The one-dimensional soft-Coulomb model of [He–H–H]⁺

Three electrons on a continuous line repel by w(r) = 1/√(r² + 1), in atomic units. Fixed nuclei of charges 2, 1 and 1 at x = −1.75, −0.25 and 1.75 attract each with v(x) = −2/√((x + 1.75)² + 1) − 1/√((x + 0.25)² + 1) − 1/√((x − 1.75)² + 1). E is the lowest doublet, and E′ the second doublet. Nuclear repulsion is not included.

Bounds, including those on v, orbital energies and Onsager's cost, are rounded outwards (lower ones down, upper ones up). Gaps and the percentage recovered come from the printed numbers.

Cutting the line at ±13 with Neumann conditions can only lower E, and v ≥ −0.323 outside. With one, two or three electrons out there, their repulsion dropped and the rest bounded as below, the energy is at least −4.223 − 0.323 = −4.546, −2.459 − 2 × 0.323 = −3.105 or −3 × 0.323 = −0.969. So a lower bound for |x| < 13 holds on the whole line, up to −4.546.

At the nuclei, v(−1.75) = −2 − 1/√3.25 − 1/√13.25 = −2.829, v(−0.25) = −2/√3.25 − 1 − 1/√5 = −2.557 and v(1.75) = −2/√13.25 − 1/√5 − 1 = −1.997. Inside the cuts, orbitals 1 to 4 have energies of at least −2.459, −1.879, −1.425, −1.020. Dropping w gives E ≥ −2 × 2.459 − 1.879 = −6.797.

Onsager: w is positive definite, so the three electrons with countercharges 1.2, 0.8 and 0.6 at −1.75, −0.25 and 1.75 have energy ≥ 0, self-terms included. In place of their repulsion, v becomes −0.8/√((x + 1.75)² + 1) − 0.2/√((x + 0.25)² + 1) − 0.4/√((x − 1.75)² + 1), at a cost of ½(3 + 1.2² + 0.8² + 0.6²)w(0) + 0.96w(1.5) + 0.48w(2) + 0.72w(3.5) ≤ 3.665. The new levels inside the cuts give E ≥ −2 × 0.779 − 0.502 − 3.665 = −5.725, recovering 67% of w's effect (about 1.60).

A preliminary trial state gives E ≤ −5.19. Bazley's inequality w ≥ P[P(w + c)⁻¹P]⁻¹P − c holds for any projection P and shift c > 0. If P keeps the orbital products with energy under the cutoff −5.19 + 3c, all others stay at or above −5.19, and a finite matrix gives the bound. Projected singly, the pairs in the orbitals (1,1,2), even or odd under exchange, would trade means for harmonic means:
pair | number | ⟨w⟩ | 1/⟨1/(w + 0.2)⟩ − 0.2
(1,1) even | 1 | 0.734 | 0.680
(1,2) odd | 1.5 | 0.556 − 0.105 ≈ 0.451 | 0.415
(1,2) even | 0.5 | 0.556 + 0.105 ≈ 0.661 | 0.586
First order is about −6.797 + 0.734 + 1.5 × 0.451 + 0.5 × 0.661 ≈ −5.056. The cutoff −4.59 keeps 35 doublets and gives −5.205. The best trial state's main configurations in the first eight orbitals have these uncertified weights.
orbitals | energy | in that matrix's lowest state | in the best trial state
(1,1,2) | −2 × 2.459 − 1.879 = −6.797 | 0.8119 | 0.8055
(1,1,3) | −2 × 2.459 − 1.425 = −6.343 | 0.1030 | 0.1031
(1,1,4) | −2 × 2.459 − 1.020 = −5.938 | 0.0408 | 0.0427
(1,2,3) | −2.459 − 1.879 − 1.425 = −5.763 | 0.0362 | 0.0385
(1,2,4) | −2.459 − 1.879 − 1.020 = −5.358 | 0.0022 | 0.0027
(2,2,3) | −2 × 1.879 − 1.425 = −5.183 | 0.0011 | 0.0015
(1,2,2) | −2.459 − 2 × 1.879 = −6.217 | 0.0018 | 0.0012
all others | – | 0.0030 | 0.0048

Rayleigh–Ritz with walls at ±13 gives upper bounds, and gaps are relative to w's effect, 1.60.
c | cutoff | Neumann states | lower | upper | gap | time
0.2 | −4.59 | 35 | −5.205 | −5.191 | 0.88% | 40 ms
0.5 | −3.69 | 102 | −5.1975 | −5.1928 | 0.29% | 50 ms
1 | −2.19 | 433 | −5.1951 | −5.1938 | 0.081% | 0.14 s
1.5 | −0.69 | 1192 | −5.19448 | −5.19409 | 0.024% | 0.85 s
So −5.19448 ≤ E ≤ −5.19409. The trial state has ⟨Σw⟩ ≈ 1.46 and largest natural occupations 1.982, 1.000, 0.015, 0.003, with 1.40, 0.84 and 0.76 electrons nearest to x = −1.75, −0.25 and 1.75.

The same method encloses the other state.
state | bound without w (inside the cuts) | main orbitals and weight | lower | upper | minus E
second doublet | −6.343 | (1,1,3), 51% | −4.83577 | −4.83536 | [0.35832, 0.35912]

Moving the three nuclei gives:
spacings | nuclear repulsion | that plus E | E′ − E
0.5, 1 | 2w(0.5) + w(1) + 2w(1.5) = 3.6054 | [−2.4535, −2.4513] | [0.3960, 0.3999]
1, 1.5 | 2w(1) + w(1.5) + 2w(2.5) = 2.7117 | [−2.9009, −2.8993] | [0.3943, 0.3975]
1.5, 2 | 2w(1.5) + w(2) + 2w(3.5) = 2.106056 | [−3.08843, −3.08803] | [0.35832, 0.35912]
2, 2.5 | 2w(2) + w(2.5) + 2w(4.5) = 1.6997 | [−3.13748, −3.13656] | [0.31064, 0.31366]
3, 3.5 | 2w(3) + w(3.5) + 2w(6.5) = 1.2113 | [−3.0879, −3.0861] | [0.2119, 0.2156]
So along this path the total has a local minimum between (1.5, 2) and (3, 3.5).